Boundary terms in a cluster bound for the extended Hubbard model on the square lattice of coupled ladders at n = 3/8

Spin-½ electrons move on an infinite two-dimensional lattice with sites A and B in each cell. Each cell's bonds, with the far end's cell offset in brackets, are of three types:
  α (in ladders): A–B, with t = 1, V = 0.5
  β (in ladders): A–A(0,1), B–B(0,1), with t = 1, V = 0.5
  γ (between ladders): B–A(1,0), with t = 0.8, V = 0.4
Each site has four bonds.

  H = Σ_bonds [−t T_ij + V n_i n_j] + Σ_sites U d_i,

with T_ij = Σ_σ (c†_iσ c_jσ + h.c.), n_i = n_i↑ + n_i↓ and d_i = n_i↑ n_i↓. Here U = 5. There are n = 3/8 electrons per site, or 3/4 per cell, and e is the ground-state energy per site.

Take the cluster A00 B00 A01 B01 A10 A11, with sites numbered 1 to 6 in that order. Sites are named by position, so B10 is site B of cell (1,0). Which equalities between the means of equivalent operators raise its lower bound on e most, starting from equal weights?

Bounds are rounded outwards (lower ones down, upper ones up). Gaps and percentages come from the printed numbers.

Averaging a ground state over the lattice's symmetries keeps its energy and gives equivalent terms equal means. All sites are equivalent. So if a cluster operator h has the same total coefficient, for each type of term, as one cell of H − μ Σ n_i, then 2e − 0.75μ = ⟨h⟩, which is at least the lowest level λ of h over all sectors of particle number and Sᶻ. Each bound has its own best μ, and a cluster's means refer to a mixture of the lowest states of h with the right density. The cluster has the bonds α 12 34, β 13 24 56, γ 25 46. Equal weights give
  h = −0.5(T_12 + T_34) − (2/3)(T_13 + T_24 + T_56) − 0.4(T_25 + T_46) + (5/3)(d_1 + d_2 + d_3 + d_4 + d_5 + d_6) + 0.25(n_1 n_2 + n_3 n_4) + (1/3)(n_1 n_3 + n_2 n_4 + n_5 n_6) + 0.2(n_2 n_5 + n_4 n_6) − μ[(1/3)(n_1 + n_2 + n_3 + n_4 + n_5 + n_6)],
and e ≥ −1.1973 at μ ≈ −1.09. The largest sector has 400 states. Some of the means that should agree are (uncertified)
  d_1 0.012, d_2 0.024, d_5 0.007;
  T_13 0.719, T_24 0.839, T_56 0.651;
  n_1 n_3 0.050, n_2 n_4 0.094, n_5 n_6 0.028;
  n_1 0.366, n_2 0.430, n_5 0.329.

Upper bounds come from trial states. Uncorrelated sites, filled at random so as to minimize just the on-site terms, have energy 171/1280. A Hartree–Fock state in a doubled cell (local spins up to 0.03, hardly any net spin) gives e ≤ −0.7781. Separate strips holding 7/8 of the bonds, in matrix-product states of bond dimension 50, give e ≤ −0.7749. A gap is the distance from a lower bound to −0.7781, relative to the energy 171/1280 + 0.7781 ≈ 0.9117 gained over the uncorrelated sites.

If operators F and G are equivalent in the lattice, a multiple of F − G may be added to h, and the best one forces ⟨F⟩ = ⟨G⟩. Below, operators are averaged over the permutations generated by (1 3)(2 4)(5 6). We write X_ij = Σ_σ (c†_iσ c_jσ + h.c.) n_i,−σ, Y_ij = Σ_σ (c†_iσ c_jσ + h.c.)(n_i,−σ − n_j,−σ)² and R_kij = c†_k↑ c†_k↓ (c_i↓ c_j↑ + c_j↓ c_i↑) + h.c. For the five types of operator whose means disagree most, among simple ones on up to three orbitals, imposing just the most violated relation gives
  Y_24 − Y_56, with mean 0.188: e ≥ −1.1862;
  T_24 − T_56, with mean 0.188: e ≥ −1.1922;
  n_2 − n_5, with mean 0.101: e ≥ −1.1917;
  X_24 − X_56, with mean 0.094: e ≥ −1.1862;
  n_2 n_4 − n_5 n_6, with mean 0.066: e ≥ −1.1884.
Each step below makes such trials and keeps the best, reoptimizing all coefficients. An arrow is a translation, and ~ another symmetry.
step | F | G | their sites | ⟨F⟩, ⟨G⟩ before | both after | lower bound | its rise as a share of the starting gap
1 | Y_24 | Y_56 | B00 B01 ~ A10 A11 | 0.267, 0.079 | 0.176 | −1.1862 | 2.6%
2 | Y_56 | Y_13 | A10 A11 → A00 A01 | 0.176, 0.122 | 0.157 | −1.1851 | 0.3%
3 | R_526 | R_245 | A10 B00 A11 ~ B00 B01 A10 | 0.093, 0.086 | 0.089 | −1.1848 | 0.1%
4 | T_13 | T_24 | A00 A01 ~ B00 B01 | 0.749, 0.726 | 0.735 | −1.1847 | 0.02%
5 | R_123 | R_214 | A00 B00 A01 ~ B00 A00 B01 | 0.101, 0.097 | 0.099 | −1.1845 | 0.05%

Steps 1, 2, 3 and 5 bring in operators that h did not contain. Rounded to three decimals, the final certificate, at μ = −1.226, adds to h
  0.397(Y_24 − Y_56) + 0.153(Y_56 − Y_13) + 0.12(R_526 − R_245) + 0.031(T_13 − T_24) + 0.106(R_123 − R_214).
With 0, 1, 2, … electrons the lowest levels are about 0.00, −0.91, −1.449, −1.450, −1.21, −0.13, 1.50, 3.84, 6.51, 9.86, 13.47, 17.72, 22.50. The proved minimum gives e ≥ [−1.4497 − 1.226 × 0.75]/2 = −1.1846. A separate certificate, not shown, has less rounded coefficients, and its own minimum over all particle numbers gives −1.1845.

Optimizing the weights of H's terms imposes 8 relations and gives −1.1837. Whole families, with S_i the spin at i, P_ij = c†_i↑ c†_i↓ c_j↓ c_j↑ + h.c. and S_ij = ½ c†_i σ c_j + h.c. (σ being the Pauli matrices), add to that:
family | more relations | lower bound | share of that gap closed
+ X_ij | 6 | −1.1834 | 0.1%
+ R_kij | 6 | −1.1835 | 0.05%
+ the families on up to two orbitals together | 20 | −1.1834 | 0.1%
+ the families on up to three orbitals together | 58 | −1.1834 | 0.1%
The single families' largest mismatches at the optimized weights are X_54 0.093 against X_26 0.090; R_524 0.062 against R_256 0.058.
The families n_i d_j, d_k T_ij, Y_ij, n_k T_ij, S_k·S_ij, n_k S_i·S_j, n_k n_i n_j, S_i·S_j, P_ij, d_i d_j and d_k S_i·S_j, with 46 relations in all, gain next to nothing alone and have no row. The last row took 0.6 s from a warm start, and the five chosen relations reach 92% of its gain over their starting point.

The gap 0.4053 of the best bound splits among the terms of H by the difference of their uncertified means:
term | coefficient per site | mean in the bound | in the best trial state | part of the gap
d_i | 5 | 0.014 | 0.034 | 0.100
T_ij on α bonds | −0.5 | 0.669 | 0.623 | 0.023
n_i n_j on α bonds | 0.25 | 0.086 | 0.092 | 0.002
T_ij on β bonds | −1 | 0.738 | 0.564 | 0.174
n_i n_j on β bonds | 0.5 | 0.056 | 0.100 | 0.022
T_ij on γ bonds | −0.4 | 0.625 | 0.428 | 0.079
n_i n_j on γ bonds | 0.2 | 0.092 | 0.118 | 0.005

Result: −1.1834 ≤ e ≤ −0.7781, a gap of 44%. The lower bound comes from adding the family X_ij, by a separate certificate that is not shown.